Do the charges −1, −1.05 and 0.95 bind at masses 1, 1/2 and 1/2?

In the 3D continuum (ħ = 1), three particles with masses 1, 1/2 and 1/2 and charges −1, −1.05 and 0.95 have
H = p₁²/2 + p₂² + p₃² + 1.05/r₁₂ − 0.95/r₁₃ − 0.9975/r₂₃.
E is the bottom of the spectrum at zero total momentum, with no exchange symmetry imposed.

Final and intermediate bounds are rounded outwards (lower ones down, upper ones up), with their coefficients rounded in the safe direction. The percentage comes from the printed numbers.

1. The threshold. The atom 13 has reduced mass 1/3 and energy −361/2400 and the atom 23 has reduced mass 1/4 and energy −0.12437578125, so binding means E < −361/2400 ≈ −0.15042. Far away, particle 2 feels 0.0525/r, so any binding has to come from short distances.

2. One exponential. Any state's mean energy bounds E from above. Put r₁₂ = x + y, r₁₃ = x + z, r₂₃ = y + z, with volume r₁₂r₁₃r₂₃ dx dy dz. For the weight exp(−αx − βy − γz), let Π = αβγ. In units of 1/Π³, the overlap (the integral of 1) is 2(α + β + γ)(αβ + αγ + βγ) − 4Π, and the integral of 1/r₁₂ is 2α²β² + (α + β + γ)Π. By parts, ψ = e^(−F) has ⟨p²⟩ = ⟨∇²F⟩/2. Between two exponentials with exponents a, b and a′, b′ at a particle, its p² gives (a + b)(a′ + b′) − (ab′ + a′b)(1 − cos θ), with θ the angle there, and the integral of 1 − cos θ₁ is 4α²(β + γ). Take ψ = exp(−13r₁₃/2 − r₂₃/2).
ψ² has (α, β, γ) = (13, 1, 14), Π = 182 and overlap 2·28·209 − 4·182 = 10976. 1/r₁₂ gives 2·13² + 5096 = 5434, 1/r₁₃ gives 2·182² + 5096 = 71344 and 1/r₂₃ gives 2·14² + 5096 = 5488.
Then p₁² gives (13/2)·71344 = 463736, p₂² gives (1/2)·5488 = 2744 and p₃² gives (13/2)·71344 + (1/2)·5488 = 466480. The kinetic energy is (1/2)·463736 + 2744 + 466480 = 701092 and the net attraction is −1.05·5434 + 0.95·71344 + 0.9975·5488 = 67545.38.
Multiplying the exponents by λ gives ⟨H⟩ ≤ 63.875λ² − 6.15391λ. At λ ≈ 0.04817, E ≤ −6.15391²/(4·63.875) ≤ −0.14822. That is 1.5% above −361/2400.

3. Two exponentials. Take ψ = φ + χ/2, with φ = exp(−15r₁₃ − r₂₃) and χ = exp(−4r₁₃ − 12r₂₃).
φ² has (α, β, γ) = (30, 2, 32), Π = 1920 and overlap 2·64·1084 − 4·1920 = 131072. 1/r₁₂ gives 2·60² + 122880 = 130080, 1/r₁₃ gives 2·960² + 122880 = 1966080 and 1/r₂₃ gives 2·64² + 122880 = 131072.
Then p₁² gives 15·1966080 = 29491200, p₂² gives 131072 and p₃² gives 15·1966080 + 131072 = 29622272. The kinetic energy is (1/2)·29491200 + 131072 + 29622272 = 44498944 and the net attraction is −1.05·130080 + 0.95·1966080 + 0.9975·131072 = 1861936.32.
φχ has (α, β, γ) = (19, 13, 32), Π = 7904 and overlap 2·64·1271 − 4·7904 = 131072. 1/r₁₂ gives 2·247² + 505856 = 627874, 1/r₁₃ gives 2·608² + 505856 = 1245184 and 1/r₂₃ gives 2·416² + 505856 = 851968. The three 1 − cos θ give 64980, 34476 and 131072.
Then p₁² gives 60·131072 = 7864320, p₂² gives 12·131072 = 1572864 and p₃² gives 256·131072 − 184·131072 = 9437184. The kinetic energy is (1/2)·7864320 + 1572864 + 9437184 = 14942208 and the net attraction is −1.05·627874 + 0.95·1245184 + 0.9975·851968 = 1373495.18.
χ² has (α, β, γ) = (8, 24, 32), Π = 6144 and overlap 2·64·1216 − 4·6144 = 131072. 1/r₁₂ gives 2·192² + 393216 = 466944, 1/r₁₃ gives 2·256² + 393216 = 524288 and 1/r₂₃ gives 2·768² + 393216 = 1572864.
Then p₁² gives 4·524288 = 2097152, p₂² gives 12·1572864 = 18874368 and p₃² gives 4·524288 + 12·1572864 = 20971520. The kinetic energy is (1/2)·2097152 + 18874368 + 20971520 = 40894464 and the net attraction is −1.05·466944 + 0.95·524288 + 0.9975·1572864 = 1576714.24.
Relative to φ², the other two have the weights (60/247)³ ≈ 0.01433385 and (1/4)·(5/16)³ ≈ 0.007629395. The sums are about 133950.8 for the norm, 45025120 for the kinetic energy and 1893653 for the attraction.
Multiplying the exponents by λ gives ⟨H⟩ ≤ 336.132λ² − 14.1369λ. At λ ≈ 0.02103, E ≤ −14.1369²/(4·336.132) ≤ −0.14864.

Result: E ≤ −361/2400, the threshold itself. The trial states reach only −0.14864, so they fail to prove binding. Their failure doesn't prove its absence.